Ground state of a quantum graph with one independent loop and three Dirichlet ends

The wires are AC, AD, CF, FH, FI, GH, IJ, HO of length 1; AB, CE, FG, GO, IO of length 3. On each, the Hamiltonian is −d²/dx². At an end marked O, ψ = 0. At the vertices A to J, ψ is continuous and its outgoing slopes add up to zero. Bound the lowest level λ₁.

Bounds are rounded outwards (lower ones down, upper ones up), and the tabulated energies are rounded up. Gaps come from the printed bounds.

The total length is 23, and cutting AB, AC, AD, CE, CF or IJ would isolate a part from O, so rearrangement onto an interval with one free end gives λ₁ ≥ π²/2116 ≥ 0.00466.

The torsion function w solves −w″ = 1. Its vertex values, named after the vertices, obey Σ(own − neighbour's)/ℓ = Σℓ/2, summed over a vertex's wires, of lengths ℓ:

14A − 2B − 6C − 6D = 15
−2A + 2B = 9
−6A + 14C − 2E − 6F = 15
−2A + 2D = 1
−2C + 2E = 9
−3C + 10F − G − 3H − 3I = 9
−2F + 10G − 6H = 21
−2F − 2G + 6H = 3
−6F + 14I − 6J = 15
−2I + 2J = 1

So (A, B, C, D, E, F, G, H, I, J) = (676, 775, 577, 687, 676, 390, 261, 228, 342, 353)/22.

wire | ℓ | w, with x from the first end | maximum | ∫w | ∫w²
AB | 3 | 338/11 + 3x − x²/2 | 775/22 at B | 1113/11 | 3417.99
AC | 1 | 338/11 − 4x − x²/2 | 338/11 at A | 28.6 | 817.40
AD | 1 | 338/11 + x − x²/2 | 687/22 at D | 1025/33 | 964.78
CE | 3 | 577/22 + 3x − x²/2 | 338/11 at E | 1929/22 | 2568.10
CF | 1 | 577/22 − 8x − x²/2 | 577/22 at C | 728/33 | 492.69
FG | 3 | 195/11 − 5x/11 − x²/2 | 195/11 at F | 513/11 | 733.92
FH | 1 | 195/11 − 151x/22 − x²/2 | 195/11 at F | 14.1 | 204.14
FI | 1 | 195/11 − 37x/22 − x²/2 | 195/11 at F | 16.7 | 279.95
GH | 1 | 261/22 − x − x²/2 | 261/22 at G | 11.2 | 125.56
IJ | 1 | 171/11 + x − x²/2 | 353/22 at J | 524/33 | 252.16
GO | 3 | 261/22 − 27x/11 − x²/2 | 261/22 at G | 441/22 | 169.46
HO | 1 | 114/11 − 217x/22 − x²/2 | 114/11 at H | 5.3 | 36.67
IO | 3 | 171/11 − 81x/22 − x²/2 | 171/11 at I | 1125/44 | 278.66

For a positive function, the least value of −w″/w is a lower bound (Barta), so λ₁ ≥ 1/max w ≥ 0.02838. As a trial state, w gives λ₁ ≤ ∫w/∫w² ≈ 426.0/10341, at most 0.04120.

A bound on λ₂ comes from the trace of the Green function. Between vertices it is the inverse R of the conductance matrix, and 132R has the lower triangle

A: 408
B: 408 804
C: 276 276 276
D: 408 408 276 540
E: 276 276 276 276 672
F: 144 144 144 144 144 144
G: 72 72 72 72 72 72 135
H: 72 72 72 72 72 72 69 91
I: 108 108 108 108 108 108 54 54 180
J: 108 108 108 108 108 108 54 54 180 312

Setting ψ = 0 at all vertices lowers no level, and reduces Σ1/λₙ by T = Σℓ(Rᵤᵤ + Rᵤᵥ + Rᵥᵥ)/3 = (4860 + 960 + 1356 + 3672 + 564 + 1053 + 307 + 432 + 295 + 672 + 405 + 91 + 540)/396 = 5069/132. It leaves the lowest levels π²/9 and π²/9. So 1/λ₁ ≤ T + 9/π², or λ₁ ≥ 0.02543, and 1/λ₂ ≤ T + 18/π² − 1/0.04120, or λ₂ ≥ 0.0626.

With more digits, the energy of w is 425.985/10341.5 ≈ 0.0411918, and its variance is 23/10341.5 − 0.0411918² ≈ 0.00052728. Temple's bound is 0.0411918 − 0.00052728/(0.0626 − 0.0411918), so λ₁ ≥ 0.01656, no better than Barta's 0.02838. Each further step solves −v″ = w and replaces w by v. The table gives its energy and variance, and Temple's bound both with λ₂ ≥ 0.0626 and with λ₂ ≥ 0.181, which an exact count of levels proves.

step | upper | variance | lower, with 0.0626 | with 0.181 | smaller gap/upper | time so far
1 | 0.04120 | 0.00052728 | 0.01656 | 0.03742 | 9.2% | <1 ms
2 | 0.039217 | 1.217×10⁻⁵ | 0.038696 | 0.039131 | 0.22% | 3 ms
3 | 0.03914402 | 4.76×10⁻⁷ | 0.0391237 | 0.0391406 | 0.0087% | 5 ms
4 | 0.03914104 | 2.0×10⁻⁸ | 0.03914018 | 0.03914089 | 0.00038% | 8 ms